Four pairs in 8 random-matrix levels, with a repulsion that is offset near the Fermi level

A grain has 8 twofold levels at ε₁, …, ε₈ = 0, 0.5, 3.1, 3.6, 5.4, 5.9, 6.4, 7. With b_i† creating a pair in level i and n_i = b_i†b_i = 0 or 1, H = Σ 2ε_i n_i − Σ G_ij b_i†b_j, where G_ij = 0.5 if both i and j lie in 3…6, and −0.5 otherwise. Bound the lowest energy E of 8 electrons that are all paired (70 states).

Bounds are rounded outwards (lower ones down, upper ones up). Gaps come from the printed numbers.

The best single filling of four levels gives E ≤ 14.4 = 14.4. Second-order perturbation theory lowers that by 0.5²/3.6 + 0.5²/4.6 + 0.5²/4.6 + 0.5²/5.6 + … (16 terms) ≈ 0.534, to 13.866, which the bounds below show to be over E. ⟨H⟩ is linear in the positive matrix P_ij = ⟨b_i†b_j⟩ of trace 4, and a single pair's energies are ≥ 0.22, 1.35, 5.42, 6.87, …, so E ≥ 4·0.22 = 0.88. Yang's cap of 4·5/8 = 5/2 on P's eigenvalues gives E ≥ (5/2)·0.22 + (3/2)·1.35 ≥ 2.57.

Projected BCS gives E ≤ 13.854 and diagonalization gives E ≤ 13.721, a gain of 0.679 on the single filling, and gaps are shares of that. Minimizing ⟨H⟩ under more and more conditions that every state obeys (⪰ 0 marks a Gram matrix) gives lower bounds:
(1) P ⪰ 0, ⟨n_i⟩ ≤ 1 and Σ⟨n_i⟩ = 4 (36 moments, 20 ms): E ≥ 8.941, gap 704%. This optimum has |P(1,2)| = 1.00, above √((1 − ⟨n₁⟩)(1 − ⟨n₂⟩)) = √((1 − 1.00)(1 − 1.00)), which (2) forbids.
(2) Holes, ⟨b_i b_j†⟩ ⪰ 0 (36 moments, 20 ms): E ≥ 13.662, gap 8.7%.
(3) Positive density matrices for all 28 sets of two levels (64 moments, 90 ms): E ≥ 13.662, no gain to these digits.
(4) ⟨n_i n_j⟩ ⪰ 0 and Σ_j ⟨n_i n_j⟩ = 4⟨n_i⟩ (64 moments, 90 ms): E ≥ 13.669, gap 7.7%.
(5) The 16 matrices ⟨m b_i†b_j + (1 − m) b_j b_i†⟩ ⪰ 0, with m = n_k or 1 − n_k and i, j ≠ k (64 moments, 0.1 s): E ≥ 13.669, no gain to these digits.
(6) Both halves of (5) separately, with Σ_(k≠i,j) ⟨n_k b_i†b_j⟩ = 3 P_ij for i ≠ j (232 moments, 0.2 s): E ≥ 13.704, gap 2.5%.
At (5), dropping (2) gives 13.611, (3) gives 13.662 and (4) gives 13.666.

Some of the moments at some of these optima (uncertified), beside the trial states':
optimum | (1) | (2) | (4) | (6) | projected BCS | diagonalization
⟨n₁⟩ | 1.00 | 0.99 | 0.99 | 0.99 | 1.00 | 0.99
⟨n₂⟩ | 1.00 | 0.99 | 0.99 | 0.99 | 1.00 | 0.99
⟨n₃⟩ | 1.00 | 0.93 | 0.94 | 0.94 | 0.95 | 0.95
⟨n₄⟩ | 0.76 | 0.90 | 0.91 | 0.92 | 0.92 | 0.92
⟨n₅⟩ | 0.14 | 0.10 | 0.08 | 0.08 | 0.07 | 0.07
⟨n₆⟩ | 0.10 | 0.06 | 0.06 | 0.05 | 0.05 | 0.05
⟨n₇⟩ | 0.0009 | 0.02 | 0.02 | 0.02 | 0.01 | 0.02
⟨n₈⟩ | 0.0007 | 0.01 | 0.01 | 0.01 | 0.01 | 0.01
P(4,1) | −0.87 | −0.02 | −0.02 | −0.02 | −0.02 | −0.02
P(4,3) | 0.87 | 0.09 | 0.07 | 0.06 | 0.06 | 0.06
P(4,5) | 0.32 | 0.23 | 0.20 | 0.19 | 0.19 | 0.19
P(4,6) | 0.28 | 0.18 | 0.17 | 0.16 | 0.16 | 0.15
P(4,8) | −0.02 | −0.08 | −0.08 | −0.08 | −0.06 | −0.07
P's top eigenvalue | 4.00 | 1.22 | 1.18 | 1.16 | 1.15 | 1.15

In all, E is 13.704 to 13.721, with the lower bound from step (6), whose own certificate isn't printed. Other sectors are bounded by separate runs of step (6) and of the trial states. A single electron added to level 5 blocks it and brings ε = 5.4, for an energy of 19.417 to 19.421, while 4 pairs have 13.704 to 13.721 and 5 have 23.740 to 23.756. The first minus the mean of the other two, an odd–even difference, is 0.678 to 0.699, so an unpaired electron in this level costs energy.